A particle in a convex pentagon

The vertices are A(0, 0), B(4, 0), C(6, 4), D(2, 5) and E(0, 2). Bound the lowest eigenvalue λ of the continuum −∇² with hard walls.

Bounds are rounded outwards (lower ones down, upper ones up), and mean energies are rounded up. Gaps and errors come from the printed bounds.

Each side has a linear function d that vanishes on it, and a point's distance from it is d/|∇d|.

side | function | length | value at (3, 2) | length/distance
AB | d₁ = y | 4 | 2 | 2
BC | d₂ = y + 8 − 2x | 2√5 | 4 | 5/2
CD | d₃ = 22 − x − 4y | √17 | 11 | 17/11
DE | d₄ = 3x + 4 − 2y | √13 | 9 | 13/9
EA | d₅ = x | 2 | 3 | 2/3

The area is S = 21, the perimeter P = 18.201, and the last column adds up to Q = 8.1566. As d₁ + 3d₂ + 2d₄ = 32, the inradius is R ≤ 32/(1 + 3√5 + 2√13) ≤ 2.145. With j = 2.4048255… the first zero of J₀, the classical inequalities for convex regions give:

name | inequality | bound
Hersch | λ ≥ (π/2R)² | 0.5362
Makai | λ ≥ (πP/4S)² | 0.4633
Faber–Krahn | λ ≥ πj²/S | 0.8651
Pólya–Szegő | λ ≤ j²Q/2S | 1.124
Pólya | λ ≤ (πP/2S)² | 1.854

Next, |∇ψ|² = (1/10)(∂xψ + 3∂yψ)² + (1/10)(3∂xψ − ∂yψ)². The longest chords in these directions are (5/3)×(1, 3) (between D and (1/3, 0)) and (10/7)×(3, −1) (between E and (30/7, 4/7)). On a chord t×v, the squared derivative along v costs at least π²/t², so λ ≥ π²(9/250 + 49/1000) ≥ 0.8389.

Barta's bound is the infimum of −∇²φ/φ for a positive φ. With φ = d₁^0.6 d₂^0.7 d₃^0.9 d₄^0.4 d₅^0.6 that ratio is

0.24/d₁² + 1.05/d₂² + 1.53/d₃² + 3.12/d₄² + 0.24/d₅² − 0.84/(d₁d₂) + 4.32/(d₁d₃) + 0.96/(d₁d₄) + 2.52/(d₂d₃) + 4.48/(d₂d₄) + 1.68/(d₂d₅) − 3.6/(d₃d₄) + 1.08/(d₃d₅) − 1.44/(d₄d₅).

Exact Bernstein coefficients on 16 triangles show it to be at least 0.574. At (2.6, 2.5), where d = (2.5, 5.3, 9.4, 6.8, 2.6), it is 0.5762. This bound is below Faber–Krahn's.

Crouzeix–Raviart elements prove λ₂ ≥ 2.07, so Temple's bound is mean − variance/(2.07 − mean). The trial states are d₁d₂d₃d₄d₅ times a polynomial. The mean energy and variance below belong to the polynomial that is best for Temple, and Rayleigh's upper bound has its own.

degree | terms | mean | variance | Temple | Rayleigh | gap/Rayleigh | time
0 | 1 | 1.056 | 0.347 | 0.713 | 1.056 | 32% | 8 ms
1 | 3 | 0.9797 | 0.170 | 0.8237 | 0.9746 | 15% | 10 ms
2 | 6 | 1.01602 | 0.1378 | 0.8852 | 0.9638 | 8.2% | 10 ms
4 | 15 | 1.1259 | 0.1796 | 0.9356 | 0.9588 | 2.4% | 20 ms
6 | 28 | 1.1300 | 0.17541 | 0.9433 | 0.9575 | 1.5% | 30 ms
8 | 45 | 1.1213 | 0.1654 | 0.9469 | 0.95706 | 1.1% | 60 ms

Lehmann–Goerisch with 516 quintic finite-element functions gives 0.9567423 ≤ λ ≤ 0.9567427. Measured from the latter, Temple's error at degree 8 is about 31 times Rayleigh's. At E, with 146.3°, ψ grows as r^1.23, but these polynomials as r².